A quantum dot of 16 unit cubes in three layers

Layer 1:
· · · ·
A B · ·
C D · ·
E F · ·

Layer 2:
· · G H
I J K L
· M · ·
· · · ·

Layer 3:
· · · ·
· N · ·
· O P ·
· · · ·

Layers are stacked along z, with x to the right and y up the page. Bound the lowest eigenvalue λ of the continuum −∇² in the union of A to P, with ψ = 0 on its surface. How much does λ rise when one cube is removed?

Bounds, including those on each rise, are rounded outwards (lower ones down, upper ones up). Gaps and rises come from the printed bounds.

Enlarging the dot lowers λ, so the enclosing 4×4×3 box gives λ ≥ π²(1/16 + 1/16 + 1/9) ≥ 2.330. The ball of the same volume 16, with a radius just under 1.5632, lies lower too (Faber–Krahn), so λ ≥ π²/1.5632² ≥ 4.038. Along a wall-to-wall chord of length ℓ, the kinetic energy is at least π²/ℓ² per unit probability. Summed over the axis-parallel chords through a point, 1/ℓ² is 1/16 + 1/9 + 1/4 = 61/144 in J; 1/9 + 1/9 + 1/4 = 17/36 in B and D; 1/9 + 1/4 + 1/4 = 11/18 in A and O; 1/16 + 1/4 + 1 = 21/16 in I, K and L; 1/9 + 1/4 + 1 = 49/36 in C, E, F, M and N; 1/4 + 1/4 + 1 = 3/2 in G and H; and no less in P. So λ ≥ 61π²/144 ≥ 4.180.

A plane section, which costs at least its own lowest level (certified separately), can replace two of the chords. Each cube then pays for its section and for the chord normal to it.

normal | sections and their lower bounds | a cheapest cube | λ ≥
x | BDFJMNO 3.47; ACEI 9.35; GK, HL 12.33; P 19.73 | J: 3.47 + π²/16 | 4.08
y | ABIJKLN 4.30; CDMOP 8.98; EF, GH 12.33 | A: 4.30 + π²/9 | 5.39
z | ABCDEF 3.56; GHIJKLM 4.65; NOP 9.58 | B: 3.56 + π²/9 | 4.65

The inscribed 2×3×1 box ABCDEF gives λ ≤ 49π²/36 ≤ 13.44. A better trial state mixes the normalized ground states of four boxes, each extended by zero: u₁ on ABCDEF (2×3×1, level 13.44), u₂ on BDJMNO (1×2×3, level 13.44), u₃ on ABIJ (2×1×2, level 14.81) and u₄ on IJKL (4×1×1, level 20.36). Where they overlap, (∫uᵢuⱼ, ∫∇uᵢ·∇uⱼ) is (0.174, 0.812) for u₁u₂; (0.214, 1.30) for u₁u₃; (0.291, 1.77) for u₂u₃; (0.249, 1.05) for u₂u₄; (0.360, 4.67) for u₃u₄. These are rounded to the safe side, and ψ = 8u₁ + 10u₂ + 7u₃ + u₄ has ∫ψ² ≥ 316.568 and ∫|∇ψ|² ≤ 3559.91, so λ ≤ 11.25.

Hersch's method gives each shared face its own number p, and adds p∫ψ² over that face to the energy on one side and −p∫ψ² on the other, which changes nothing in total. Each cube then separates into intervals with these Robin coefficients at their ends (∞ at walls), and λ is at least the lowest cube's level. The table gives each interval's two coefficients and its ground state, with rounded constants and coordinates measured within the cube, and adds up the exact levels, each rounded down.

cube | x ends: ground state | y | z | level ≥
A | (∞, −0.6): sin(1.05x) | (0.9, ∞): sin(1.99(1−y)) | (∞, 0.7): sin(1.92z) | 1.10 + 3.97 + 3.68 = 8.75
B | (0.6, ∞): sin(1.88(1−x)) | (0.4, ∞): sin(1.79(1−y)) | (∞, −0.2): sin(1.43z) | 3.53 + 3.20 + 2.05 = 8.78
C | (∞, −1.1): sinh(0.553x) | (1.5, −0.9): sinh(0.793y + 0.59) | (∞, ∞): sin(πz) | −0.31 − 0.63 + 9.86 = 8.92
D | (1.1, ∞): sin(2.06(1−x)) | (2.2, −0.4): sin(0.753y + 0.33) | (∞, 0.9): sin(1.99z) | 4.24 + 0.56 + 3.97 = 8.77
E | (∞, −0.8): sin(0.759x) | (∞, −1.5): sinh(1.29y) | (∞, ∞): sin(πz) | 0.57 − 1.66 + 9.86 = 8.77
F | (0.8, ∞): sin(1.96(1−x)) | (∞, −2.2): sinh(2.14y) | (∞, ∞): sin(πz) | 3.83 − 4.58 + 9.86 = 9.11
G | (∞, 2.2): sin(2.33x) | (−2.6, ∞): sinh(2.57(1−y)) | (∞, ∞): sin(πz) | 5.41 − 6.61 + 9.86 = 8.66
H | (−2.2, ∞): sinh(2.14(1−x)) | (0.8, ∞): sin(1.96(1−y)) | (∞, ∞): sin(πz) | −4.58 + 3.83 + 9.86 = 9.11
I | (∞, −1.6): sinh(1.43x) | (∞, ∞): sin(πy) | (−0.7, ∞): sin(0.921(1−z)) | −2.04 + 9.86 + 0.84 = 8.66
J | (1.6, 2.6): sin(1.73(1−x) + 0.59) | (1.1, ∞): sin(2.06(1−y)) | (0.2, 2.1): sin(1.21(1−z) + 0.52) | 2.99 + 4.24 + 1.46 = 8.69
K | (−2.6, 1.5): cosh(2.61(1−x) + 0.66) | (∞, 2.6): sin(2.40y) | (∞, ∞): sin(πz) | −6.80 + 5.74 + 9.86 = 8.80
L | (−1.5, ∞): sinh(1.29(1−x)) | (∞, −0.8): sin(0.759y) | (∞, ∞): sin(πz) | −1.66 + 0.57 + 9.86 = 8.77
M | (∞, ∞): sin(πx) | (∞, −1.1): sinh(0.553y) | (−0.9, 0.7): cosh(0.941(1−z) + 0.96) | 9.86 − 0.31 − 0.89 = 8.66
N | (∞, ∞): sin(πx) | (0.3, ∞): sin(1.74(1−y)) | (−2.1, ∞): sinh(2.03(1−z)) | 9.86 + 3.03 − 4.12 = 8.77
O | (∞, 3.3): sin(2.49x) | (∞, −0.3): sin(1.35y) | (−0.7, ∞): sin(0.921(1−z)) | 6.22 + 1.82 + 0.84 = 8.88
P | (−3.3, ∞): sinh(3.29(1−x)) | (∞, ∞): sin(πy) | (∞, ∞): sin(πz) | −10.83 + 9.86 + 9.86 = 8.89

Hence λ ≥ 8.66, set by G, I and M, which beats the planes' 5.39. Subdividing tightens this. Each row below uses the optimal p on its grid for the lower bound, and Rayleigh–Ritz with piecewise triquadratic functions for the upper one. Graded parts grow as 1:3:5 from both ends.

parts per side | numbers p | functions | lower | upper | gap/upper | time
1 | 21 | 43 | 8.76 | 10.18 | 14% | 7 ms
2 equal | 276 | 639 | 9.06 | 9.94 | 8.9% | 30 ms
4 equal | 2640 | 6559 | 9.41 | 9.84 | 4.4% | 0.4 s
4 graded | 2640 | 6559 | 9.52 | 9.81 | 3.0% | 0.5 s
6 graded | 9396 | 23903 | 9.64 | 9.79 | 1.5% | 3.6 s

Removing a cube can only raise λ. The same method encloses the new level, here for seven of the cubes, favouring the well-occupied ones, beside the (uncertified) probability that each held before. Rises are measured from [9.64, 9.79].

removed | probability | lower | upper | rise
A | 11% | 10.99 | 11.34 | 12% to 18%
B | 22% | 12.31 | 12.69 | 25% to 32%
C | 5.6% | 10.48 | 10.78 | 7.0% to 12%
D | 16% | 11.45 | 11.83 | 16% to 23%
J, which cuts off GHKL | 26% | 12.15 | 12.38 | 24% to 29%
K, which cuts off GHL | 0.9% | 9.84 | 10.09 | 0.51% to 4.7%
N | 1.7% | 9.85 | 10.11 | 0.61% to 4.9%